Sturmian bounds for H₅⁴⁺ as a piece of the simple cubic lattice

Nuclei 1–5, each of charge 1, are fixed at (0,0,1), (1,0,0), (1,0,1), (1,1,1) and (2,1,1), in units of 1.5. An electron in ℝ³, at distances r₁, …, r₅ from them, has H = −½Δ − 1/r₁ − … − 1/r₅ in atomic units. We enclose its ground energy E.

Bounds are rounded outwards (lower ones down, upper ones up), and the ratios Mv/v up for E's lower bound and down for its upper one. Gaps and percentages of −E come from the printed bounds.

The point group is C₁, and no two sites are equivalent. The table gives the distances Rᵢⱼ, the potential of the other charges Zⱼ, and ⟨H⟩ (rounded up) in each nucleus's own 1s orbital. Distances, overlaps and matrices are shown rounded, but used unrounded.
site | to 1 | to 2 | to 3 | to 4 | to 5 | Σ Zⱼ/Rᵢⱼ | 1s energy
1 | 0 | 2.12 | 1.5 | 2.12 | 3.35 | 1.91 | −2.28
2 | 2.12 | 0 | 1.5 | 2.12 | 2.60 | 1.99 | −2.36
3 | 1.5 | 1.5 | 0 | 1.5 | 2.12 | 2.47 | −2.70
4 | 2.12 | 2.12 | 1.5 | 0 | 1.5 | 2.28 | −2.56
5 | 3.35 | 2.60 | 2.12 | 1.5 | 0 | 1.82 | −2.20
Site 3 gives E ≤ −2.70, and merging all 5 units of charge gives E ≥ −12.5.

In the inner product of −½Δ + k²/2, k/rᵢ = Σₙ Pᵢₙ/n, where Pᵢₙ projects on the n² Sturmians of shell n about site i (hydrogen orbitals, all with exponent k). So H ≥ −k²/2 exactly when K = Σ ZᵢPᵢₙ/n is at most k (Birman–Schwinger). Past shell N, replacing 1/n by 1/(N+1) raises K and gives a lower bound on E, while replacing it by 0 gives an upper bound. As Σₙ Pᵢₙ = 1, either leaves a finite matrix.

For N = 1, K ≤ 2.5 + ½Σ ZᵢPᵢ₁, and that sum's nonzero eigenvalues are those of Mᵢⱼ = S(Rᵢⱼ)Zⱼ, with the overlap S(R) = (1+kR)e^(−kR). For a positive v, the top one lies between the least and greatest (Mv)ᵢ/vᵢ (Collatz–Wielandt). At k = 3.1, S(1.5) = 0.054, S(2.12) = 0.011, S(2.60) = 0.0029 and the rest are under 0.0005. Here are M and a v:
M | 1 | 2 | 3 | 4 | 5 | v | Mv/v
1 | 1 | 0.011 | 0.054 | 0.011 | <0.001 | 1 | 1.076
2 | 0.011 | 1 | 0.054 | 0.011 | 0.003 | 1 | 1.079
3 | 0.054 | 0.054 | 1 | 0.054 | 0.011 | 1 | 1.173
4 | 0.011 | 0.011 | 0.054 | 1 | 0.054 | 1 | 1.130
5 | <0.001 | 0.003 | 0.011 | 0.054 | 1 | 1 | 1.068
So K ≤ 2.5 + 1.173/2 ≤ 3.1, and E ≥ −4.805.
For the upper bound, K ≥ Σ ZᵢPᵢ₁. At k = 1.7, S(1.5) = 0.277, S(2.12) = 0.125, S(2.60) = 0.065 and S(3.35) = 0.022. Here are M and a v:
M | 1 | 2 | 3 | 4 | 5 | v | Mv/v
1 | 1 | 0.125 | 0.277 | 0.125 | 0.022 | 15 | 1.717
2 | 0.125 | 1 | 0.277 | 0.125 | 0.065 | 16 | 1.700
3 | 0.277 | 0.277 | 1 | 0.277 | 0.125 | 22 | 1.703
4 | 0.125 | 0.125 | 0.277 | 1 | 0.277 | 19 | 1.714
5 | 0.022 | 0.065 | 0.125 | 0.277 | 1 | 13 | 1.723
So K reaches 1.700 ≥ 1.7, and E ≤ −1.445.

More shells, with k tuned, give these bounds in interval arithmetic.
N | functions | tail 5/(N+1) | lower | upper | gap/(−E) | time
1 | 5 | 5/2 | −4.69 | −1.45 | 106% | 40 ms
2 | 25 | 5/3 | −3.35 | −2.23 | 37% | 30 ms
3 | 70 | 5/4 | −3.13 | −2.77 | 12% | 40 ms
4 | 150 | 1 | −3.083 | −2.992 | 3.0% | 60 ms
6 | 455 | 5/7 | −3.066 | −3.044 | 0.72% | 0.2 s
8 | 1020 | 5/9 | −3.062 | −3.051 | 0.36% | 1.0 s
10 | 1925 | 5/11 | −3.0597 | −3.0540 | 0.19% | 5.1 s
From N = 6 to 10 the gap falls like N^−2.6. The upper bound passes site 3's −2.70 by N = 3. An uncertified Ritz calculation in 251 Gaussians gives −3.0576.

A cut only misprices the weight beyond it. Here, uncertified, are the N = 10 trial state's weights ⟨Pᵢₙ⟩ in percent, the Gaussians' ⟨1/rᵢ⟩ = −∂E/∂Zᵢ, and the same derivative of the N = 2 lower bound.
site | n=1 | 2 | 3 | 4 | 5 | n>5 | ⟨1/rᵢ⟩ | at N=2
1 | 10.1 | 25.9 | 37.3 | 19.9 | 3.4 | 3.4 | 0.655 | 0.882
2 | 13.6 | 30.3 | 36.9 | 14.7 | 1.6 | 2.9 | 0.716 | 0.911
3 | 43.9 | 39.2 | 13.1 | 1.8 | 0.9 | 1.1 | 1.08 | 1.30
4 | 26.8 | 36.5 | 26.7 | 7.1 | 1.0 | 1.9 | 0.886 | 1.09
5 | 5.9 | 18.1 | 33.6 | 27.7 | 9.4 | 5.3 | 0.562 | 0.797
So ⟨−½Δ⟩ ≈ −3.058 + 0.655 + 0.716 + 1.08 + 0.886 + 0.562 ≈ 0.84. Cutting only some sites from 6 shells to 2 drops the lower bound from −3.066 to −3.154 for {5} (2.9% of −E), −3.120 for {1} (1.8%), −3.106 for {2} (1.3%), −3.089 for {4} (0.75%) and −3.077 for {3} (0.36%).

Changing the charge of {4}, at N = 6:
charge | E
0.25 | [−2.503, −2.481]
0.5 | [−2.673, −2.652]
0.75 | [−2.858, −2.837]
1 | [−3.066, −3.044]
1.25 | [−3.309, −3.280]
1.5 | [−3.606, −3.558]
E is concave in it, with slope −⟨1/r₄⟩. So the chords from 1 to 0.75 and 1.25 prove 0.74 ≤ ⟨1/r₄⟩ ≤ 1.06.